Beyond T2 with three-electron density matrices: H₂CCHPCH₂ with C2–P at 3.6 Å, (6e, 6o)

The model geometry is planar Cs, with these bond lengths in Å: C1–C2 1.33; C2–P 1.81; C3–P 1.67; C1–H1 1.08; C1–H2 1.08; C2–H3 1.08; C3–H4 1.08; C3–H5 1.08. Angles: P–C2–C1 122°, C3–P–C2 100°, H3–C2–C1 121°, H1–C1–C2 121°, H2–C1–C2 122°, H4–C3–P 120°, H5–C3–P 124°. Dihedrals: C3–P–C2–C1 180°, P–C2–C1–H1 0°, H4–C3–P–C2 180°. From there C2–P is set to 3.6 Å, the pieces moving rigidly. H is the Coulomb Hamiltonian of 6 electrons in the 6 natural orbitals of a ¹A′ CASSCF/6-31G solution, with 16 inner orbitals (14 a′, 2 a″) kept full. This finite model is defined by its integrals in double precision, and its lower bounds say nothing about the continuum.

Orbitals (Cs labels; main atomic weights):
1 (a′): σ(C3–P); P 3p 46%, C3 2p 38%
2 (a″): π(C3–P); P 3p 50%, C3 2p 50%
3 (a′): σ(C2–P); P 3p 48%, C2 2p 39%
4 (a′): σ*(C2–P); P 3p 48%, C2 2p 37%
5 (a″): π*(C3–P); C3 2p 51%, P 3p 49%
6 (a′): σ*(C3–P); P 3p 45%, C3 2p 24%

The determinant Φ with occupations |222000⟩ lies at −456.8887 hartree. E is H's lowest singlet eigenvalue, in millihartree (mEh) from there, and −E will be called the correlation energy. How much of the gap that the two-electron conditions leave do the four three-electron conditions close, and which of them matter?

Energy bounds are rounded outwards (lower ones down, upper ones up). The gaps and percentages that follow come from the printed numbers.

⟨H⟩ is linear in the one- and two-electron density matrices (the moments), so its minimum under conditions that every state obeys is a lower bound, here certified in interval arithmetic. The minimizing moments are called the optimum. With annihilators a, occupations n = a†a and their total N, ⟨B†B⟩ ≥ 0 for any linear combination B of monomials aa (D), a†a† (Q) or a†a (G). For aaa (T1) or a†aa (T2), the three-electron terms cancel in ⟨B†B + BB†⟩ ≥ 0. The moments are spin-invariant, and obey the sum rules ⟨X(N − 6)⟩ = ⟨XS_z⟩ = 0 for X = 1 or a†a.

Full CI (95 ¹A′ functions) gives a state Ψ with the leading weights |222000⟩ 0.620, |220200⟩ 0.302, |202020⟩ 0.032, |200220⟩ 0.016, |211110⟩ 0.010, |112011⟩ 0.0087. Ψ proves E ≤ −178.6258 and is numerically exact, so a lower bound's gap to that is its own slack. With two-electron moments alone:
conditions | E ≥ | gap | gap over −E | seconds
DQG | −184.80 | 6.1742 | 3.5% | 0.2
DQG+T1 | −179.807 | 1.1812 | 0.66% | 0.4
DQG+T1+T2 | −178.878 | 0.2522 | 0.14% | 1.3

T1 and T2 each ask only that a sum of two squares be positive. With three-electron moments as further unknowns, each square can be held positive alone: ⟨B†B⟩ ≥ 0 for B of type aaa (D3) and a†a†a† (Q3), which add up to T1, and a†aa (E3) and a†a†a (F3), which add up to T2. The sum rules, now also with X = a†a†aa, tie the 20 electron triples to the 15 pairs. The unknowns grow from 204 to 1,579, and the new conditions are matrices of these sizes, by spatial symmetry.
operators | a′ | a″
D3, Q3, spin 1/2 | 36 | 34
D3, Q3, spin 3/2 | 8 | 12
E3, F3, spin 1/2 | 112 | 104
E3, F3, spin 3/2 | 44 | 46

Each line below adds some of them to DQG+T1+T2. An eigenvalue is the least value of a condition's mean square over B with coefficients of norm 1, and the last column has those below −10⁻⁵ of the conditions left out, at the optimum found. That optimum is uncertified. Its three-electron moments do not enter ⟨H⟩ and need not be unique, so one violated inequality can sometimes be mended at no cost, even where the whole condition cannot.
added | E ≥ | gap over −E | share of the DQG+T1+T2 gap closed | seconds | eigenvalues
D3 and Q3 | −178.876 | 0.14% | 0.8% | 9.6 | E3 −0.0041, F3 −0.0042
E3 | −178.6364 | 0.0059% | 96% | 11 | Q3 −0.00059, F3 −0.00066
F3 | −178.6407 | 0.0083% | 94% | 10 | D3 −0.00030, Q3 −0.00004, E3 −0.00037
E3 and F3 | −178.6287 | 0.0016% | 99% | 12 | –
all four | −178.6285 | 0.0015% | 99% | 11 | –

With D3 and Q3, the optimum violates F3, for example on orbitals 1 [σ(C3–P)], 2 [π(C3–P)], 3 [σ(C2–P)], 4 [σ*(C2–P)], 5 [π*(C3–P)] and 6 [σ*(C3–P)]. Take B₁ = a†₄↑a†₅↑a₂↓, B₂ = a†₂↑a†₄↑a₅↓ and B₃ = a†₁↑a†₃↑a₆↓.
rounded mean of | Ψ | optimum
B₁†B₁ = n₂↓(1−n₄↑)(1−n₅↑) = n₂↓ − n₂↓n₄↑ − n₂↓n₅↑ + n₂↓n₄↑n₅↑ | 0.6248 | 0.6238
B₂†B₂ = (1−n₂↑)(1−n₄↑)n₅↓ | 0.0326 | 0.0318
B₃†B₃ = (1−n₁↑)(1−n₃↑)n₆↓ | 0.0022 | 0.0029
B₁†B₂ = (1−n₄↑)a†₂↑a†₂↓a₅↓a₅↑ | −0.1415 | −0.1410
B₁†B₃ = a†₂↓a₅↑a₄↑a†₁↑a†₃↑a₆↓ = −a†₁↑a†₂↓a†₃↑a₆↓a₅↑a₄↑ | 0.0005 | 0.0005
B₂†B₃ = a†₅↓a₄↑a₂↑a†₁↑a†₃↑a₆↓ = a†₁↑a†₃↑a†₅↓a₆↓a₄↑a₂↑ | −0.0001 | −0.0016
For B = 2B₁ + 9B₂ + 4B₃, the last column gives ⟨B†B⟩ = 4×0.6238 + 81×0.0318 + 16×0.0029 − 36×0.1410 + 16×0.0005 − 72×0.0016 = −0.0658, against 0.0818 in Ψ. T2 lets this pass, because the optimum's ⟨BB†⟩ is about 33, which makes up for it. Imposing this 3×3 block alone gains next to nothing.

With E3, the optimum violates F3, for example on orbitals 1 [σ(C3–P)], 2 [π(C3–P)], 3 [σ(C2–P)], 4 [σ*(C2–P)] and 6 [σ*(C3–P)]. Take B₁ = a†₆↑a†₆↓a₂↓, B₂ = a†₄↑a†₄↓a₂↓, B₃ = a†₃↑a†₃↓a₂↓ and B₄ = a†₁↑a†₁↓a₂↓.
rounded mean of | Ψ | optimum
B₁†B₁ = n₂↓(1−n₆↑)(1−n₆↓) = n₂↓ − n₂↓n₆↑ − n₂↓n₆↓ + n₂↓n₆↑n₆↓ | 0.92754 | 0.92750
B₂†B₂ = n₂↓(1−n₄↑)(1−n₄↓) | 0.62845 | 0.62847
B₃†B₃ = n₂↓(1−n₃↑)(1−n₃↓) | 0.30549 | 0.30541
B₄†B₄ = (1−n₁↑)(1−n₁↓)n₂↓ | 0.00547 | 0.00547
B₁†B₂ = n₂↓a†₄↑a†₄↓a₆↓a₆↑ | 0.00051 | 0.00064
B₁†B₃ = n₂↓a†₃↑a†₃↓a₆↓a₆↑ | −0.00067 | −0.00079
B₁†B₄ = n₂↓a†₁↑a†₁↓a₆↓a₆↑ | −0.06945 | −0.06945
B₂†B₃ = n₂↓a†₃↑a†₃↓a₄↓a₄↑ | −0.43815 | −0.43809
B₂†B₄ = n₂↓a†₁↑a†₁↓a₄↓a₄↑ | −0.00133 | −0.00150
B₃†B₄ = n₂↓a†₁↑a†₁↓a₃↓a₃↑ | 0.00096 | 0.00048
For B = B₁ + 9B₂ + 13B₃ + 12B₄, the last column gives ⟨B†B⟩ = 0.92750 + 81×0.62847 + 169×0.30541 + 144×0.00547 + 18×0.00064 − 26×0.00079 − 24×0.06945 − 234×0.43809 − 216×0.00150 + 312×0.00048 = −0.12758, against 0.05758 in Ψ. T2 lets this pass, because the optimum's ⟨BB†⟩ is about 9.2, which makes up for it. Imposing this 4×4 block alone gains next to nothing.

With F3, the optimum violates E3, for example on orbitals 1 [σ(C3–P)], 3 [σ(C2–P)], 4 [σ*(C2–P)], 5 [π*(C3–P)] and 6 [σ*(C3–P)]. Take B₁ = a†₅↓a₁↓a₁↑, B₂ = a†₅↓a₃↓a₃↑, B₃ = a†₅↓a₄↓a₄↑ and B₄ = a†₅↓a₆↓a₆↑.
rounded mean of | Ψ | optimum
B₁†B₁ = n₁↑n₁↓(1−n₅↓) = n₁↑n₁↓ − n₁↑n₁↓n₅↓ | 0.92751 | 0.92746
B₂†B₂ = n₃↑n₃↓(1−n₅↓) | 0.62844 | 0.62846
B₃†B₃ = n₄↑n₄↓(1−n₅↓) | 0.30549 | 0.30540
B₄†B₄ = (1−n₅↓)n₆↑n₆↓ | 0.00544 | 0.00544
B₁†B₂ = (1−n₅↓)a†₁↑a†₁↓a₃↓a₃↑ | 0.00095 | 0.00116
B₁†B₃ = (1−n₅↓)a†₁↑a†₁↓a₄↓a₄↑ | −0.00133 | −0.00159
B₁†B₄ = (1−n₅↓)a†₁↑a†₁↓a₆↓a₆↑ | −0.06945 | −0.06944
B₂†B₃ = (1−n₅↓)a†₃↑a†₃↓a₄↓a₄↑ | −0.43814 | −0.43807
B₂†B₄ = (1−n₅↓)a†₃↑a†₃↓a₆↓a₆↑ | −0.00069 | −0.00098
B₃†B₄ = (1−n₅↓)a†₄↑a†₄↓a₆↓a₆↑ | 0.00055 | 0.00042
For B = B₁ + 11B₂ + 16B₃ + 13B₄, the last column gives ⟨B†B⟩ = 0.92746 + 121×0.62846 + 256×0.30540 + 169×0.00544 + 22×0.00116 − 32×0.00159 − 26×0.06944 − 352×0.43807 − 286×0.00098 + 416×0.00042 = −0.06412, against 0.07237 in Ψ. T2 lets this pass, because the optimum's ⟨BB†⟩ is about 11, which makes up for it. Imposing this 4×4 block alone gains next to nothing.

The optima can be compared with Ψ. In this selection, n with no arrow counts both spins, and S is an orbital's spin.
rounded mean of | Ψ | all four | DQG+T1+T2 | DQG
n₁ | 1.974 | 1.974 | 1.973 | 1.969
n₂ | 1.880 | 1.880 | 1.880 | 1.862
n₃ | 1.342 | 1.342 | 1.342 | 1.339
n₄ | 0.658 | 0.658 | 0.658 | 0.661
n₅ | 0.120 | 0.120 | 0.120 | 0.138
n₆ | 0.026 | 0.026 | 0.027 | 0.031
a†₄↑a†₄↓a₃↓a₃↑ | −0.464 | −0.464 | −0.463 | −0.468
a†₅↑a†₅↓a₂↓a₂↑ | −0.211 | −0.211 | −0.210 | −0.226
a†₆↑a†₆↓a₁↓a₁↑ | −0.076 | −0.076 | −0.077 | −0.084
S₁·S₆ | −0.008 | −0.008 | −0.007 | −0.007
S₂·S₃ | −0.006 | −0.006 | −0.006 | −0.005

So −178.6285 ≤ E ≤ −178.6258. The three-electron conditions divide the gap by about 0.2522/0.0027 = 93, for 8.5 times the run time.